Li₃Be¹²⁺ as an irregular planar cluster: a lower bound from the local energy of a combination of Slater functions

An electron moves around these fixed nuclei, with positions (x, y, z) in bohr:
  1: charge 4 at (−0.07, 0.09, 0)
  2: charge 3 at (0.23, −0.29, 0)
  3: charge 3 at (−0.41, −0.06, 0)
  4: charge 3 at (0.33, 0.14, 0)
E is the ground-state energy. In atomic units, without the constant repulsion between the nuclei, H = −∇²/2 + V, where V is the sum over the nuclei of −(charge)/(distance from the nucleus). Write Δ for ∇².
A variational calculation with many Gaussians gives E ≈ −29.59 (computed). The task is to prove a lower bound without a basis set.

Terms that are alike share a coefficient, and are written as sums:
  Σ is over all the nuclei
  Σ_A is over nucleus 1
  Σ_B is over nucleus 2
  Σ_C is over nucleus 3
  Σ_D is over nucleus 4
  Σ_K is over the pair (1, 3), 0.37 apart
  Σ_L is over the pair (1, 4), 0.40 apart
  Σ_M is over the pair (2, 4), 0.44 apart
  Σ_N is over the pair (1, 2), 0.48 apart
Inside a sum, a is the electron's distance from the first nucleus and b from the second. So |∇a| = 1 and Δa = 2/a, and c = ∇a·∇b is the cosine of the angle between the directions to the two nuclei. Also r² = x² + y² + z².

For a positive function P, which may have cusps but no kink across a surface, the local energy of φ = P is
  W = Hφ/φ = V − ΔP/(2P).
For any state ψ, integration by parts gives ⟨ψ|H − W|ψ⟩ = ∫|∇ψ − ψ∇φ/φ|²/2 ≥ 0, so E ≥ inf W (Barta's inequality). If P is a linear combination of fixed functions, W ≥ a given bound is one linear constraint on the coefficients for each point, so the best bound comes from linear programs, and needs no integrals. Only a few constraints are active. Adding a multiple of f to P changes W at the rate ((V − W)f − Δf/2)/P. The sum of these rates, weighted by the active constraints' Lagrange multipliers, is the rate at which the best bound starts to change, so it gives the coefficient's sign. The exception is an f that outgrows P far away, as a negative coefficient would then make P negative. Limits are for ε → 0⁺. Where W diverges, the constraint is that its leading coefficient is not negative, and the rates are those of that coefficient. The rates use the printed coefficients. Multipliers and optimized values are only computed. The multipliers add up to 1, apart from those where W diverges, and negligible ones are left out. “Proved” means that P > 0 and W ≥ the bound were verified for all configurations by interval arithmetic on boxes, with 1/r as a coordinate far away, and with each pole bounded through its coefficient. Proved bounds are rounded down, and the gaps and their percentages come from the bounds and E as printed.

Far away, W tends to −k²/2 if P falls off as exp(−kr), so the bound can only approach E if k ≤ √(−2E) ≈ 7.69. Start with equal orbitals on all the nuclei, P = Σ(exp(−6.6a)). At a nucleus, W has a pole with coefficient 6.6/P minus the charge. For one nucleus of each kind:
  nucleus 1: P ≈ 1.197, coefficient 1.514
  nucleus 2: P ≈ 1.106, coefficient 2.967
  nucleus 3: P ≈ 1.104, coefficient 2.978
  nucleus 4: P ≈ 1.131, coefficient 2.836
No pole is negative, and E ≥ −41.6 is proved, which leaves a gap of 12 to the computed E. W is lowest at (0.1, −0.03, 0), 0.21 from nucleus 1, which is constraint (1).

Each new term comes from a scan of simple ones, with exponents and constants sized from the variational calculation. Every candidate in turn is added, with all the coefficients roughly optimized, and is set aside if that fails or makes them very large. One of the rest is picked by how close its bound comes to the computed E, with a penalty for a long formula. The other candidates shown are sampled afterwards, favouring those that gain, but leaving out any that beat it or nearly tie. Pairs of the candidates shown are tried too, though some may be skipped. A pair is kept only if it looks clearly better than those tried that include the term picked and have no tiny coefficient. The search also tries dropping a term that it added earlier. These tries are reported only when they are adopted.

Round 1. About 150 candidates are tried for a term βf, including these:
  f = Σ_L(exp(−5a − 5b)), Δf = Σ_L((−10/a − 10/b + 50 + 50c) exp(−5a − 5b)).
  f = Σ_D(a exp(−20a)), Δf = Σ_D((2/a − 80 + 400a) exp(−20a)).
  f = exp(−6.6√(0.1 + r²)), Δf = (43.56r²/(0.1 + r²) + 6.6r²/((0.1 + r²)√(0.1 + r²)) − 19.8/√(0.1 + r²)) exp(−6.6√(0.1 + r²)).
  f = Σ_N((b − a) exp(−6.6b)), Δf = Σ_N((−2/a + 2/b − 13.2(b − a)/b + 13.2(c − 1) + 43.56(b − a)) exp(−6.6b)).
  f = Σ_M(b exp(−6.6a)), Δf = Σ_M((2/b − 13.2b/a + 43.56b − 13.2c) exp(−6.6a)). It outgrows P far away, so β ≥ 0.
  f = Σ_K(b² exp(−6.6a)), Δf = Σ_K((6 − 13.2b²/a + 43.56b² − 26.4bc) exp(−6.6a)). It outgrows P far away, so β ≥ 0.
  f = Σ_B(a² exp(−6.6a)), Δf = Σ_B((6 − 39.6a + 43.56a²) exp(−6.6a)). It outgrows P far away, so β ≥ 0.
With all the coefficients optimized again:
  f | rate at (1) | best β | bound
  Σ_L(exp(−5a − 5b)) | 2.9 | 1.2 | −40.5
  Σ_D(a exp(−20a)) | −0.12 | −9.4 | −40.7
  exp(−6.6√(0.1 + r²)) | 4.2 | 3.6 | −36.0
  Σ_N((b − a) exp(−6.6b)) | 3.4 | 1.2 | −38.8
  Σ_M(b exp(−6.6a)) | −1.4 | no gain (meaning under about 1% of what is left to gain)
  Σ_K(b² exp(−6.6a)) | 1.6 | 0.96 | −40.3
  Σ_B(a² exp(−6.6a)) | 0.14 | 17 | −40.3
Keep exp(−6.6√(0.1 + r²)), so that P = Σ(exp(−6.6a)) + β exp(−6.6√(0.1 + r²)).
With β = 3, E ≥ −36.1 is proved, which leaves a gap of 6.5.

Round 2. About 150 candidates are tried for a term γf, including these:
  f = Σ_L(a exp(−6.6b)), Δf = Σ_L((2/a − 13.2a/b + 43.56a − 13.2c) exp(−6.6b)). It outgrows P far away, so γ ≥ 0.
  f = Σ_C(exp(−10a)), Δf = Σ_C((100 − 20/a) exp(−10a)).
  f = z² exp(−6.6√(0.1 + r²))/(0.1 + r²), Δf = (2/(0.1 + r²) − 46.2z²/((0.1 + r²)√(0.1 + r²)) − 14z²/(0.1 + r²)² + 43.56r²z²/(0.1 + r²)² + 33r²z²/((0.1 + r²)²√(0.1 + r²)) + 8r²z²/(0.1 + r²)³) exp(−6.6√(0.1 + r²)).
  f = Σ_M((a + b)² exp(−3.3a − 3.3b)), Δf = Σ_M((4(a + b)/a − 6.6(a + b)²/a + 4(a + b)/b − 6.6(a + b)²/b + 4(1 + c) − 26.4(1 + c)(a + b) + 21.78(1 + c)(a + b)²) exp(−3.3a − 3.3b)). It outgrows P far away, so γ ≥ 0.
With all the coefficients optimized again:
  f | best γ | bound
  Σ_L(a exp(−6.6b)) | no gain
  Σ_C(exp(−10a)) | −0.42 | −35.2
  z² exp(−6.6√(0.1 + r²))/(0.1 + r²) | −2.0 | −34.8
  Σ_M((a + b)² exp(−3.3a − 3.3b)) | no gain
Keep z² exp(−6.6√(0.1 + r²))/(0.1 + r²), so that P = Σ(exp(−6.6a)) + β exp(−6.6√(0.1 + r²)) + γz² exp(−6.6√(0.1 + r²))/(0.1 + r²).
With γ = −2 and β = 3.6, E ≥ −35 is proved, which leaves a gap of 5.4.

Round 3. About 150 candidates are tried for a term δf, including these:
  f = Σ_N((a − b) exp(−6.6a)), Δf = Σ_N((2/a − 13.2(a − b)/a − 2/b + 13.2(c − 1) + 43.56(a − b)) exp(−6.6a)).
  f = Σ_N((a + b) exp(−3.3a − 3.3b)), Δf = Σ_N((2/a − 6.6(a + b)/a + 2/b − 6.6(a + b)/b − 13.2(1 + c) + 21.78(1 + c)(a + b)) exp(−3.3a − 3.3b)). It outgrows P far away, so δ ≥ 0.
  f = Σ_L(exp(−1.32a − 5.28b)), Δf = Σ_L((−2.64/a − 10.56/b + 1.7424(17 + 8c)) exp(−1.32a − 5.28b)).
  f = Σ_M(exp(−3.3a − 3.3b)), Δf = Σ_M((−6.6/a − 6.6/b + 21.78(1 + c)) exp(−3.3a − 3.3b)).
  f = Σ_M(exp(−6.6a − 3.3b)), Δf = Σ_M((−13.2/a − 6.6/b + 10.89(5 + 4c)) exp(−6.6a − 3.3b)).
  f = Σ_M(exp(−6.6b)/(1 + a)), Δf = Σ_M((−13.2/(b(1 + a)) + 43.56/(1 + a) − 2/(a(1 + a)²) + 13.2c/(1 + a)² + 2/(1 + a)³) exp(−6.6b)).
  f = Σ_L(a exp(−6.6b)). It outgrows P far away, so δ ≥ 0.
With all the coefficients optimized again:
  f | best δ | bound
  Σ_N((a − b) exp(−6.6a)) | −1.0 | −34.1
  Σ_N((a + b) exp(−3.3a − 3.3b)) | no gain
  Σ_L(exp(−1.32a − 5.28b)) | −0.28 | −34.6
  Σ_M(exp(−3.3a − 3.3b)) | −0.095 | −34.7
  Σ_M(exp(−6.6a − 3.3b)) | no gain
  Σ_M(exp(−6.6b)/(1 + a)) | −0.21 | −34.7
  Σ_L(a exp(−6.6b)) | no gain
Keep Σ_N((a − b) exp(−6.6a)), so that P = Σ(exp(−6.6a)) + β exp(−6.6√(0.1 + r²)) + γz² exp(−6.6√(0.1 + r²))/(0.1 + r²) + δ Σ_N((a − b) exp(−6.6a)).
With δ = −1, γ = −3 and β = 6.4, E ≥ −34.2 is proved, which leaves a gap of 4.6.

Round 4. So far k = 6.6. Try other values in P = Σ(exp(−ka)) + β exp(−k√(0.1 + r²)) + γz² exp(−k√(0.1 + r²))/(0.1 + r²) + δ Σ_N((a − b) exp(−ka)), optimizing the coefficients for each:
  k = 5.5: −35.6
  k = 6.1: −34.3
  k = 6.6: −34.1
  k = 7.2: −34.4
  k = 7.6: −35.2
So k stays at 6.6.

Round 5. About 150 candidates are tried for a term ηf, including these:
  f = Σ_M((a + b)² exp(−3.3a − 3.3b)). It outgrows P far away, so η ≥ 0.
  f = Σ_N((b − a) exp(−6.6b)).
  f = Σ_N(ab exp(−10a − 10b)), Δf = Σ_N((2a/b + 2b/a − 20a(2 + c) − 20b(2 + c) + 2c + 200ab(1 + c)) exp(−10a − 10b)).
  f = Σ_A(exp(−6.6a)/(0.3 + a)), Δf = Σ_A((−13.2/(a(0.3 + a)) + 43.56/(0.3 + a) − 2/(a(0.3 + a)²) + 13.2/(0.3 + a)² + 2/(0.3 + a)³) exp(−6.6a)).
  f = x² exp(−10√(0.1 + r²)), Δf = (2 + 100r²x²/(0.1 + r²) + 10r²x²/((0.1 + r²)√(0.1 + r²)) − 70x²/√(0.1 + r²)) exp(−10√(0.1 + r²)).
  f = Σ_N((a² − b²) exp(−10a)), Δf = Σ_N((−60a + 20b²/a + 100a² − 100b² + 40bc) exp(−10a)).
  f = x² exp(−10√(0.2 + r²)), Δf = (2 + 100r²x²/(0.2 + r²) + 10r²x²/((0.2 + r²)√(0.2 + r²)) − 70x²/√(0.2 + r²)) exp(−10√(0.2 + r²)).
With all the coefficients optimized again:
  f | best η | bound
  Σ_M((a + b)² exp(−3.3a − 3.3b)) | no gain
  Σ_N((b − a) exp(−6.6b)) | no gain
  Σ_N(ab exp(−10a − 10b)) | −74 | −33.94
  Σ_A(exp(−6.6a)/(0.3 + a)) | no gain
  x² exp(−10√(0.1 + r²)) | 31 | −33.59
  Σ_N((a² − b²) exp(−10a)) | 1.4 | −33.93
  x² exp(−10√(0.2 + r²)) | 120 | −33.65
Keep x² exp(−10√(0.1 + r²)), so that P = Σ(exp(−6.6a)) + β exp(−6.6√(0.1 + r²)) + γz² exp(−6.6√(0.1 + r²))/(0.1 + r²) + δ Σ_N((a − b) exp(−6.6a)) + ηx² exp(−10√(0.1 + r²)).
With η = 30, δ = −1.5, γ = −2.5 and β = 7, E ≥ −33.7 is proved, which leaves a gap of 4.1.
At the optimum, the active constraints are:
  (1) (−0.26, 0, 0), 0.16 from nucleus 3: multiplier 0.44
  (2) (−0.01, 0.03, 0), 0.085 from nucleus 1: multiplier 0.37
  (3) (0.03, −0.01, 0.29), 0.32 from nucleus 1: multiplier 0.19

Round 6. About 150 candidates are tried for a term ζf, including these:
  f = Σ_D(a exp(−10a)), Δf = Σ_D((2/a − 40 + 100a) exp(−10a)).
  f = Σ_N(ab exp(−3.3a − 3.3b)), Δf = Σ_N((2a/b + 2b/a − 6.6a(2 + c) − 6.6b(2 + c) + 2c + 21.78ab(1 + c)) exp(−3.3a − 3.3b)). It outgrows P far away, so ζ ≥ 0.
  f = Σ_M(exp(−5.28a − 1.32b)), Δf = Σ_M((−10.56/a − 2.64/b + 1.7424(17 + 8c)) exp(−5.28a − 1.32b)).
  f = Σ_B(a exp(−6.6a)), Δf = Σ_B((2/a − 26.4 + 43.56a) exp(−6.6a)). It outgrows P far away, so ζ ≥ 0.
  f = Σ_N(exp(−1.32a − 5.28b)), Δf = Σ_N((−2.64/a − 10.56/b + 1.7424(17 + 8c)) exp(−1.32a − 5.28b)).
  f = Σ_L(exp(−6.6a)/(1 + b)), Δf = Σ_L((−13.2/(a(1 + b)) + 43.56/(1 + b) − 2/(b(1 + b)²) + 13.2c/(1 + b)² + 2/(1 + b)³) exp(−6.6a)).
With all the coefficients optimized again:
  f | rates at (1), (2), (3) | weighted sum | best ζ | bound
  Σ_D(a exp(−10a)) | −0.038, −0.20, −0.068 | −0.10 | no gain
  Σ_N(ab exp(−3.3a − 3.3b)) | −0.047, −0.37, 0.21 | −0.12 | no gain
  Σ_M(exp(−5.28a − 1.32b)) | −0.39, −1.4, −0.14 | −0.72 | −0.066 | −33.6
  Σ_B(a exp(−6.6a)) | −0.17, −0.47, 0.17 | −0.22 | no gain
  Σ_N(exp(−1.32a − 5.28b)) | −0.51, −0.89, 0.12 | −0.53 | −0.11 | −33.5
  Σ_L(exp(−6.6a)/(1 + b)) | −0.97, 5.0, −0.061 | 1.4 | 1.1 | −32.4
Keep Σ_L(exp(−6.6a)/(1 + b)), so that P = Σ(exp(−6.6a)) + β exp(−6.6√(0.1 + r²)) + γz² exp(−6.6√(0.1 + r²))/(0.1 + r²) + δ Σ_N((a − b) exp(−6.6a)) + ηx² exp(−10√(0.1 + r²)) + ζ Σ_L(exp(−6.6a)/(1 + b)).
With ζ = 1, η = 114, δ = −0.2, γ = −1.2 and β = 6.7, E ≥ −32.5 is proved, which leaves a gap of 2.9.

In all, P = Σ(exp(−6.6a)) + 6.7 exp(−6.6√(0.1 + r²)) − 1.2z² exp(−6.6√(0.1 + r²))/(0.1 + r²) − 0.2 Σ_N((a − b) exp(−6.6a)) + 114x² exp(−10√(0.1 + r²)) + Σ_L(exp(−6.6a)/(1 + b))
gives E ≥ −32.5. The gap is 9.8% of the binding energy, −E.